A massless particle in a rounded cone in one dimension: local-energy bounds for a nonlocal operator

In the continuum in one dimension (ħ = c = 1), H = |p| + V(r), where |p| = √(−∇²), r = |x| and V = 5√(1 + r²). Bound the lowest level E for even parity and odd parity. Gaps are relative to the kinetic energy.

Bounds are rounded outwards (lower ones down, upper ones up). Gaps come from the printed numbers.

Dividing out x turns the odd sector into the radial problem in D = 3 dimensions, and the even one has D = 1. The kernel of |p| is negative off the diagonal, so Barta's inequality survives: E ≥ inf L, with L = V + (|p|ψ)/ψ, for any positive ψ. Take ψ = z^h Q(z), with z = a²/(a² + r²), h = (D + 1)/2 and a polynomial Q. Since z^h is the Poisson kernel, |p| acts on it by a derivative in a, and further derivatives give |p|z^(h+j) = z^h Tⱼ(z)/a, with T₀ = 2hz − 1 and Tⱼ₊₁ = Tⱼ + [Tⱼ/2 − (1 − z)(hTⱼ + zTⱼ′)]/(h + j). For each number of terms, a is chosen anew and linear programs choose Q, which is rounded to integers, and interval arithmetic proves each infimum. The tables show L at a few radii, the Ritz upper bound from the same functions, and the gap between the two bounds.

For even parity, D = 1, and the recursion starts with T₀ = −1 + 2z, T₁ = −1/2 − 2z + 4z², T₂ = −3/8 − 3z/4 − 3z² + 6z³ and T₃ = −5/16 − z/2 − z² − 4z³ + 8z⁴.
- a = 0.8 and Q = 1 give L = V + (−5 + 10z)/4 ≥ 6.13, tightest at r ≈ 0.44. This ψ has ⟨|p|⟩ = 5/8 and ⟨V⟩ ≈ 5.9604.
- a = 1.2 and Q = 1 + 383z give L = V + (−1925 − 7640z + 15320z²)/(12Q) ≥ 6.246, tightest at r ≈ 0.23.
- a = 1.5 and Q = 4 − 19z + 49z² give L = V + (−103 + 74z − 1784z² + 2352z³)/(12Q) ≥ 6.3199, tightest at r ≈ 0.35 and 1.6.
- a = 1.5 and Q = 3 + 452z − 1165z² + 5060z³ − 2879z⁴ + 612z⁵ give L ≥ 6.32406, tightest at r = 0.
- With four terms the search removed under 15% of the error, so no bound is listed.
terms | L(0.06) | L(0.2) | L(0.4) | L(0.8) | L(2) | lower | upper | gap | lower bound's time
1 | 6.245 | 6.202 | 6.135 | 6.403 | 10.275 | 6.13 | 6.5854 | 54% | 6 ms
2 | 6.249 | 6.246 | 6.255 | 6.443 | 8.841 | 6.246 | 6.3330 | 10% | 0.2 s
3 | 6.3210 | 6.3206 | 6.3202 | 6.3290 | 6.4840 | 6.3199 | 6.32508 | 0.61% | 0.3 s
6 | 6.32407 | 6.32410 | 6.32413 | 6.32427 | 6.3485 | 6.32406 | 6.324299 | 0.028% | 0.5 s
With up to eight terms Ritz reaches 6.324299, which leaves a gap of 0.028% of the kinetic energy, itself about 0.851.

For odd parity, D = 3, and the recursion starts with T₀ = −1 + 4z, T₁ = −1/4 − 2z + 6z², T₂ = −1/8 − z/2 − 3z² + 8z³ and T₃ = −5/64 − z/4 − 3z²/4 − 4z³ + 10z⁴.
- a = 1 and Q = 1 give L = V + (−1 + 4z) ≥ 7.77, tightest at r ≈ 0.61. This ψ has ⟨|p|⟩ = 3/2 and ⟨V⟩ = 64/(3π) ≈ 6.7906.
- a = 1.2 and Q = 1 + 1579z give L = V + (−7915 − 63080z + 189480z²)/(24Q) ≥ 7.88, tightest at r ≈ 0.72.
- a = 1.5 and Q = 1 − 8z + 25z² give L = V + (−17 + 60z − 984z² + 1600z³)/(12Q) ≥ 7.982, tightest at r ≈ 0.74.
- a = 1.5 and Q = 28 − 161z + 337z² − 84z³ give L = V + (−373 + 4584z − 30624z² + 48512z³ − 13440z⁴)/(24Q) ≥ 8.004, tightest at r ≈ 0.57.
- a = 1.5 and Q = 1 + 1289z − 7914z² + 26866z³ − 19775z⁴ + 4985z⁵ give L ≥ 8.01008, tightest at r ≈ 0.38 and 0.85.
terms | L(0.12) | L(0.4) | L(0.8) | L(1.5) | L(4) | lower | upper | gap | lower bound's time
1 | 7.98 | 7.83 | 7.84 | 9.24 | 19.85 | 7.77 | 8.291 | 27% | 6 ms
2 | 8.11 | 7.99 | 7.90 | 8.77 | 16.86 | 7.88 | 8.018 | 7.2% | 0.2 s
3 | 8.047 | 8.014 | 7.984 | 8.168 | 16.052 | 7.982 | 8.0111 | 1.5% | 0.2 s
4 | 8.0064 | 8.0048 | 8.0063 | 8.0080 | 20.03 | 8.004 | 8.01098 | 0.36% | 0.3 s
6 | 8.01033 | 8.01008 | 8.01010 | 8.01082 | 14.037 | 8.01008 | 8.010561 | 0.025% | 0.5 s
With up to eight terms Ritz reaches 8.010558, which leaves a gap of 0.025% of the kinetic energy, itself about 1.92.

The step from even parity to odd parity is between 1.68578 and 1.68650.